Branching on symmetry in a 2-RDM bound: 9 electrons in 7 orbitals of the vinoxy radical with its H4–C1–C2–O dihedral at 180°

The vinoxy radical (C₂H₃O, SMILES [CH2]C=O, with its heavy atoms numbered from the left), turned about its C1–C2 bond so that the dihedral H4–C1–C2–O is 180° (from 0°). Bond lengths in Å: C1–C2 1.41; C2–O 1.23; C1–H5 1.07. We keep 9 electrons in 7 localized ROHF/def2-SVP orbitals of the doublet, and freeze the other 14. Filled in the mean field: 1 = sp(O), 2 = σ(C1–H5), 3 = π(C2–O), 4 = p(O). Half filled: 5 = p(C1) − p(O). Empty: 6 = π*(C1–C2–O), 7 = σ*(C1–H5).

H = Σ h_pq E_pq + ½ Σ (pq|rs)(E_pq E_rs − δ_qr E_ps), where E_pq = a_p†a_q + b_p†b_q, and a and b annihilate up and down electrons. Our bounds are for this finite model, defined by these rounded integrals, with h_pq = h_qp, (pq|rs) = (qp|rs) = (rs|pq) and all others zero. Repulsion integrals under 4 were replaced by their mean field. All energies are in millihartree.
h11 = −4706, h22 = −3132, h33 = −3973, h44 = −4374, h55 = −2878, h66 = −3180, h77 = −2190, h12 = −8, h14 = 32, h17 = −34, h24 = 4, h27 = −182, h35 = 391, h36 = −545, h47 = 19, h56 = 365
(11|11) = 875, (11|22) = 193, (11|33) = 554, (11|44) = 709, (11|55) = 263, (11|66) = 436, (11|77) = 189, (22|22) = 708, (22|33) = 233, (22|44) = 215, (22|55) = 438, (22|66) = 288, (22|77) = 645, (33|33) = 550, (33|44) = 561, (33|55) = 306, (33|66) = 485, (33|77) = 230, (44|44) = 755, (44|55) = 280, (44|66) = 450, (44|77) = 210, (55|55) = 477, (55|66) = 355, (55|77) = 430, (66|66) = 518, (66|77) = 286, (77|77) = 644
(13|13) = 58, (14|14) = 102, (15|15) = 14, (16|16) = 41, (25|25) = 34, (26|26) = 8, (27|27) = 152, (34|34) = 25, (35|35) = 54, (36|36) = 128, (45|45) = 5, (46|46) = 11, (56|56) = 69, (57|57) = 21, (67|67) = 6
(11|12) = 6, (11|17) = 13, (11|27) = 9, (11|35) = −131, (11|36) = 167, (11|47) = −7, (11|56) = −116, (22|12) = −4, (22|14) = −13, (22|17) = −4, (22|24) = 4, (22|27) = 8, (22|35) = 51, (22|36) = −7, (22|47) = 4, (22|56) = 91, (33|17) = 6, (33|27) = 24, (33|35) = −79, (33|36) = 55, (33|47) = −4, (33|56) = −90, (44|12) = 4, (44|17) = 9, (44|27) = 14, (44|35) = −114, (44|36) = 128, (44|47) = −7, (44|56) = −104, (55|14) = −7, (55|27) = 92, (55|35) = 45, (55|36) = −4, (55|56) = 70, (66|27) = 47, (66|35) = −20, (66|36) = −33, (66|56) = −54, (77|12) = −4, (77|14) = −12, (77|17) = −4, (77|27) = −6, (77|35) = 51, (77|36) = −9, (77|47) = 4, (77|56) = 88
(13|15) = −28, (13|16) = 46, (15|16) = −23, (23|25) = 6, (23|57) = 4, (25|26) = 16, (25|37) = 4, (25|57) = 22, (25|67) = 12, (26|57) = 11, (26|67) = 6, (27|35) = 18, (27|36) = −6, (27|56) = 30, (34|45) = −10, (34|46) = 15, (35|36) = −61, (35|56) = 44, (36|56) = −18, (37|57) = 4, (45|46) = −7, (57|67) = 11

We want a narrow window on the energy E of the lowest doublet. Does symmetry help more than further positivity conditions? The variational 2-RDM (two-electron reduced density matrix) lower bound, or bootstrap, is a semidefinite program. Its unknowns are the one- and two-body moments (expectation values), and it minimizes ⟨H⟩ under conditions that the true state meets. The moments that it finds, the minimizer, need not be those of any state. They can be taken real, and averaged over spin rotations and the changes of orbitals' signs that leave H unchanged. For an open shell, averaging over rotations makes the program smaller but the bound weaker. We start with the sum rules ⟨N⟩ = 9, ⟨E_pq N⟩ = 9⟨E_pq⟩ and ⟨S²⟩ = ¾, and with ⟨O†O⟩ ≥ 0 for every O that removes two electrons (the P condition), adds two (Q) or moves one (G). Our plan from the start is to branch on a symmetry. In the first step we compare that with some cheap conditions, and then we set a target for the gap. At each later step we try further conditions, going on to larger ones, up to a limit, if none gains much. We shortlist them by their results, and from that list keep the cheapest that meets the target, or else the cheapest that gains at least two thirds as much as the best.

For orbital 1, say, α1 = a1†a1, β1 = b1†b1, α1′ = 1 − α1, n1 = E11, m1 = 2 − n1, q1 = n1 − 1, S1 is its spin, and z1, s1 and d1 project on zero, single and double occupation. A configuration lists the number of electrons in each orbital. The upper bound comes from a trial state, here the lowest doublet eigenvector, at −20451.670. Its main configurations, with their weights rounded down, are 2222100 93.0%, 2212110 2.3%, 2202120 1.9%, 2212200 0.95%, 2022102 0.67%, 2202210 0.64%. Numbers are computed in floating point unless they are called proved. Proved bounds are rounded outwards. Unproved energies and gains can be off by 1 in their last digit, as we round them so that they add up. Working uses the printed numbers, an expectation value given without working uses the unrounded moments, and a 0 may be a small number rounded.

Step 1. P, Q and G give −20456.837, which leaves a gap of 5.167. We show a few of the moments, rounded, in units of 10⁻⁴. We mostly pick ones that differ a lot from the trial state's, or that a test below depends on.
moment | meaning | trial state | minimizer
d6 | π*(C1–C2–O) doubly occupied | 204 | 301
d7 | σ*(C1–H5) doubly occupied | 72 | 92
n6n7 | electrons in π*(C1–C2–O) times electrons in σ*(C1–H5) | 18 | 166
S3·S5 | spin correlation of π(C2–O) and orbital 5 | −63 | −17
S3·S7 | spin correlation of π(C2–O) and σ*(C1–H5) | 1 | 22
E72 | an electron from σ(C1–H5) to σ*(C1–H5) | −108 | −97
E63² | a pair from π(C2–O) to π*(C1–C2–O) | −2732 | −2995
Against the trial state, the minimizer changes the terms of H that move no electrons by +7.10. Among the others, it saves most on moving a pair from π(C2–O) to π*(C1–C2–O) (−3.37), then an electron from σ(C1–H5) to σ*(C1–H5) (−1.69), then two electrons from σ(C1–H5) and orbital 5 to π*(C1–C2–O) and σ*(C1–H5) (−1.53).

To find the numbered tests, we scan thousands of simple inequalities at the minimizer, and pick a few that it breaks, favouring short ones with a large estimated gain.

(1) The spin of π(C2–O) can couple to σ*(C1–H5) only while that holds one electron, and S3·S7 is −¾ in a singlet and ¼ in a triplet. So S3·S7 ≤ ¼ s7.
⟨¼ s7 − S3·S7⟩ = ¼(14) − 22 = −18.5, which is impossible. The trial state gives 5.1. Mixing in 18.5/23.6 ≈ 78% of the trial state would repair it, so alone it can close at most that much of the gap.

Erdahl's T1 condition is ⟨O†O + OO†⟩ ≥ 0 for any sum O of products of three annihilators. The three-body terms cancel. T2 is like T1, but for products of a creator followed by two annihilators. T2′ extends T2 by letting each of its two squares add its own single annihilators, on any of the same orbitals, to O. Braces limit O to some orbitals. Three sets in braces give the orbitals for each of O's three factors. Doublet or quartet limits O to that spin. We can ask that a few orbitals have a positive reduced density matrix, with only the electron numbers and spins that the other orbitals can complete. Its higher moments are new unknowns, shared with any other condition on those orbitals.
A condition's cost is its number of Lagrange multipliers: one for an equation or inequality, and r(r + 1)/2 for each spin block with r rows, which makes 3724 for P, Q and G. Its least eigenvalue is that of its matrix at the current minimizer, in the moments' units, with a row for each distinct product of operators. Its gain is the rise in the bound when we add it and solve again. A density matrix has a row for each allowed state. Higher moments are chosen to make the least eigenvalue as large as possible, even where kept conditions share them.
To search for good orbitals for a type of condition, we estimate the gains of many choices, solve with up to three of the most promising, and list the best. Other candidates may just take the orbitals of a numbered test. In all we solve with 13 conditions, and list 6.
condition | cost | least eigenvalue | gain
(1) alone | 1 | – | 0.047
density matrix of {3,7} | 15 | −9.2 | 0.047
T2′ on {3,5,6}†{7}{2,7} | 196 | −46 | 0.830
doublet T1 on {2,5}{2,7}{2,3,6,7} | 210 | −44 | 1.625
quartet T2 on {2,5,6,7} | 300 | −46 | 1.068
T1 on {5,7}{2,3,6,7}{2,3,6,7} | 451 | −65 | 3.235

Now consider symmetry. Every term of H changes the number of electrons in {3,5,6} by an even amount, so an eigenstate can be taken to have a definite parity there, which is that of the number of singly occupied orbitals.
{3,5,6} is odd in the trial state, which requires four inequalities. The minimizer does worst on 1 − s3 − s5 + s6 ≥ 0, with ⟨1 − s3 − s5 + s6⟩ = 10000 − 280 − 9798 + 158 = 80, which passes this test.

We can add the density matrix of such a set with both parities, or branch: solve once with only its even states and once with only its odd ones, and take the lower of the two bounds.
orbitals | both parities | even | odd | gain
{3,5,6} | −20455.208 | −20354.607 | −20455.186 | 1.651
As planned, we branch on {3,5,6}, which gains less than the best of the conditions above, even though we put a low cap on their cost. The density matrix with both parities already gives 1.629 of that gain. Adding all of T1 instead would gain 4.147 at a cost of 6958. The even branch is already above the trial state, so only the odd one needs more work, and its gap is 3.516. We set a target of 0.5. From now on, a density matrix keeps only the states that can occur in that branch.

Step 2.
moment | meaning | trial state | minimizer
d7 | σ*(C1–H5) doubly occupied | 72 | 97
z2 | σ(C1–H5) empty | 73 | 97
m2q5 | holes in σ(C1–H5) times excess electrons in orbital 5 | 2 | −19
n6n7 | electrons in π*(C1–C2–O) times electrons in σ*(C1–H5) | 18 | 157
E72 | an electron from σ(C1–H5) to σ*(C1–H5) | −108 | −101

(2) W = S2·S5 − S2·S6 vanishes unless σ(C1–H5) has an unpaired electron. If only orbital 5 has one too, W ≥ −¾, and if only 6 has, W ≥ −¼. If both have, W is 0 in the quartet and ±½√3 in the doublets. So, rounding down, W ≥ −⅞ s2.
⟨⅞ s2 + S2·S5 − S2·S6⟩ = ⅞(3) + (−21) − 14 ≈ −32, which is impossible. The trial state gives 14.2.

(3) X = β2′ + α5 + α7 − α2′ − β7 takes integer values, so X(X − 1) ≥ 0.
⟨½X(X − 1)⟩ = ⟨α2′ + β7 − α2′β2′ − α2′α5 + β2′α5 − α2′α7 + β2′α7 + α2′β7 − β2′β7 + α5α7 − α5β7 − α7β7⟩ = 99 + 99 − 97 − 52 + 38 − 98 + 97 + 97 − 98 + 40 − 51 − 97 = −23, which is impossible. The trial state gives 11.7.

(4) An orbital that is empty or doubly occupied acts as a spin ½ (Anderson's pseudospin), which adding a pair flips. W = ¼[(n2 − 1)(n5 − 1) − (E25² + E52²)] is a product of the pseudospins of σ(C1–H5) and orbital 5. It is ¼ or −¾ if neither is singly occupied, and otherwise 0. So W ≤ ¼(1 − s5).
⟨¼(1 − s5) − W⟩ = ⟨¼ − ¼ q5 − ¼ s5 + ¼ m2q5 + ½ E52²⟩ = 2500 − ¼(161) − ¼(9833) + ¼(−19) + ½(−12) = −9.25, which is impossible. The trial state gives 3.4.

We solve with 16 conditions, and list 9.
condition | cost | least eigenvalue | gain
(4) for every choice of orbitals | 42 | – | 0.018
density matrix of {2,5,7} | 99 | −2.6 | 1.268
doublet T1 on {2,7}{2,7}{3,5,6,7} | 105 | −43 | 1.889
doublet T2 on {2,7}†{2,7}{5,6} | 136 | −51 | 0.990
T1 on {2,7}{2,6,7}{5,6,7} | 146 | −39 | 2.267
(2) for every choice of orbitals | 210 | – | 0.127
quartet T1 on {1,2,3,5,6,7} | 210 | −14 | 0.171
T1 on {2,5,6,7} | 220 | −40 | 2.390
T1 on {5,7}{2,3,6,7}{2,3,6,7} | 451 | −42 | 2.613
We keep doublet T1 on {2,7}{2,7}{3,5,6,7}, and the gap falls to 1.627.

Step 3. The unit is now 10⁻⁵.
moment | meaning | trial state | minimizer
m4 | holes in p(O) | 15 | 190
m2n7 | holes in σ(C1–H5) times electrons in σ*(C1–H5) | 3103 | 3338
m2q5 | holes in σ(C1–H5) times excess electrons in orbital 5 | 17 | 314
n6n7 | electrons in π*(C1–C2–O) times electrons in σ*(C1–H5) | 184 | 724
E62E75 | electrons from σ(C1–H5) to π*(C1–C2–O) and from orbital 5 to σ*(C1–H5) | −349 | −2072

(5) X = β1′ + β5 + β7 − α1′ − β2′ takes integer values, so X(X − 1) ≥ 0.
⟨½X(X − 1)⟩ = ⟨α1′ + β2′ − α1′β1′ + α1′β2′ − β1′β2′ − α1′β5 + β1′β5 − α1′β7 + β1′β7 − β2′β5 − β2′β7 + β5β7⟩ = 59 + 886 − 57 + 42 − 43 − 48 + 36 − 44 + 38 − 567 − 853 + 469 = −82, which is impossible. The trial state gives 9.2.

A triangle inequality says that the probabilities of an occupation pattern on three spin orbitals and of its opposite have a nonnegative sum.
We solve with 11 conditions, and list 7.
condition | cost | least eigenvalue | gain
(5) alone | 1 | – | 0.146
doublet T1 on {2,6}{6,7}{2,5,7} | 120 | −113 | 0.329
T1 on {7}{2,6}{1,2,3,5,6} | 164 | −125 | 0.656
T2 on {2,7}†{2,7}{3,5,6} | 378 | −154 | 0.410
T1 on {5,7}{2,3,6,7}{2,3,6,7} | 451 | −159 | 0.758
doublet T2 on {2,3,5,6}†{2,7}{2,5,7} | 528 | −128 | 0.143
all triangle inequalities | 728 | −65 | 0.148
We keep T1 on {7}{2,6}{1,2,3,5,6}, and the gap falls to 0.971.

Step 4.
moment | meaning | trial state | minimizer
m2n6 | holes in σ(C1–H5) times electrons in π*(C1–C2–O) | 215 | 588
m2n7 | holes in σ(C1–H5) times electrons in σ*(C1–H5) | 3103 | 3260
n6n7 | electrons in π*(C1–C2–O) times electrons in σ*(C1–H5) | 184 | 628
E62E75 | electrons from σ(C1–H5) to π*(C1–C2–O) and from orbital 5 to σ*(C1–H5) | −349 | −1866
E75E76 | electrons from orbital 5 to σ*(C1–H5) and from π*(C1–C2–O) to σ*(C1–H5) | 133 | 541
Against the trial state, the minimizer changes the terms of H that move no electrons by +1.45. Among the others, it saves most on moving two electrons from σ(C1–H5) and orbital 5 to π*(C1–C2–O) and σ*(C1–H5) (−0.92), then two electrons from σ(C1–H5) and π(C2–O) to orbital 5 and σ*(C1–H5) (−0.33), then two electrons from σ(C1–H5) to orbital 5 and π*(C1–C2–O) (−0.31).

(6) This tests the amplitude for moving two electrons from orbital 5 and π*(C1–C2–O) to σ*(C1–H5) with the T1 operators u = a2a7b7 and v = a2a5b6, writing (u,v) for ⟨u†v + vu†⟩.
(u,u) = ⟨α2α7β7 + α2′α7′β7′⟩ = ⟨α2′ − α2′α7 − α2′β7 + α7β7⟩ = 879 − 825 − 805 + 751 = 0
(v,v) = ⟨α2α5β6 + α2′α5′β6′⟩ = ⟨α2′ − α2′α5 − α2′β6 + α5β6⟩ = 879 − 453 − 159 + 2448 = 2715
(u,v) = ⟨a7†b7†b6a5⟩ = 271
For O = 15u − v, (O,O) = 225(0) + 2715 − 30(271) = −5415, which is impossible. The trial state gives 3902. So alone it can close at most 5415/9317 ≈ 58% of the gap.

We solve with 20 conditions, and list 12. From a long list like this one we also drop some at random, but never the best of all.
condition | cost | least eigenvalue | gain
(6) alone | 1 | – | 0.044
T1 on {2}{5,7}{6,7} | 34 | −38 | 0.065
doublet T1 on {2}{5,7}{3,5,6,7} | 78 | −56 | 0.113
doublet T2 on {3,5,6,7}†{7}{2,5} | 136 | −96 | 0.003
T1 on {2,5,6,7} | 220 | −143 | 0.188
T1 on {5,7}{2,3,6,7}{2,3,6,7} | 451 | −150 | 0.102
T2′ on {1,3,7} | 606 | −6.8 | 0.013
quartet T1 | 630 | −116 | 0.023
all triangle inequalities | 728 | −8.7 | 0.002
T1 on {2,3,5,6,7} | 875 | −186 | 0.234
doublet T2 on {2,3,5,6,7}†{2,5}{3,5,6} | 1540 | −168 | 0.054
T2′ on {2,3,4,5,6}†{5,6,7}{5,6,7} | 1773 | −78 | 0.351
The last addition has cut the gain of T1 on {5,7}{2,3,6,7}{2,3,6,7} from 0.758 to 0.102. We keep T1 on {2,3,5,6,7}, and the gap falls to 0.737.

Step 5.
moment | meaning | trial state | minimizer
z1 | sp(O) empty | 46 | 51
m3n7 | holes in π(C2–O) times electrons in σ*(C1–H5) | 177 | 468
q5n7 | excess electrons in orbital 5 times electrons in σ*(C1–H5) | −7 | 191
S1·S5 | spin correlation of sp(O) and orbital 5 | 0 | 14
E62E75 | electrons from σ(C1–H5) to π*(C1–C2–O) and from orbital 5 to σ*(C1–H5) | −349 | −1563

(7) X = β1′ + β5 − α1′ takes integer values, so X(X − 1) ≥ 0.
⟨½X(X − 1)⟩ = ⟨α1′ − α1′β1′ − α1′β5 + β1′β5⟩ = 53 − 51 − 42 + 32 = −8, which is impossible. The trial state gives 0.2.

We solve with 20 conditions, and list 12.
condition | cost | least eigenvalue | gain
(7) alone | 1 | – | 0.001
density matrix of {1,5} | 15 | −6.8 | 0.001
quartet T1 | 630 | −7.9 | 0.015
all triangle inequalities | 728 | −8.2 | 0.002
T1 on {2,4,5,6,7} | 875 | −14 | 0.017
doublet T1 on {2,7}{5,6,7}{1,2,3,4,5} | 1176 | −30 | 0.032
T1 on {2,5,6}{1,2,4,6}{2,5,6,7} | 1217 | −29 | 0.023
T1 on {1,2,3,5,6,7} | 2695 | −33 | 0.044
quartet T2 on {2,3,5,6,7}†{1,3,5,6,7}{2,3,5,6,7} | 2850 | −40 | 0.096
T1 on {3,5,6,7}{2,3,5,6,7}{1,2,4,5,6,7} | 4381 | −33 | 0.064
all of T1 | 6958 | −34 | 0.111
T2 on {2,3,5,6,7} | 9150 | −104 | 0.348
We keep T2 on {2,3,5,6,7}, and the gap falls to 0.389.

That meets the target. Without branching, the same additions and the density matrix of {3,5,6} with both parities would leave 0.452. For comparison, the odd branch would leave 0.626 with all of T1 at a cost of 6958, or 0.058 with all of T2′ at a cost of 74781.

For the member of the multiplet with Sz = S, which S₊ annihilates, instead of the average over rotations, P, Q and G alone would cost 10675 and leave an energy gap of 1.301.

For the conditions that we kept, the Lagrange multipliers write H as a constant plus terms with nonnegative expectation values (a sum-of-squares certificate, too long to print). Rounding them and the trial state, checking in exact arithmetic and rounding the result outwards proves that the even branch is at least −20354.608, and that −20452.060 ≤ E ≤ −20451.670.
Evaluating the certificate in the trial state shows where the remaining gap is, rounded so as to add up: 0.015 in P, 0.036 in Q, 0.103 in G, 0.026 in the density matrix of {3,5,6}, 0.001 in T1 on {7}{2,6}{1,2,3,5,6}, 0.029 in T1 on {2,3,5,6,7} and 0.179 in T2 on {2,3,5,6,7}. The other condition has under 0.001.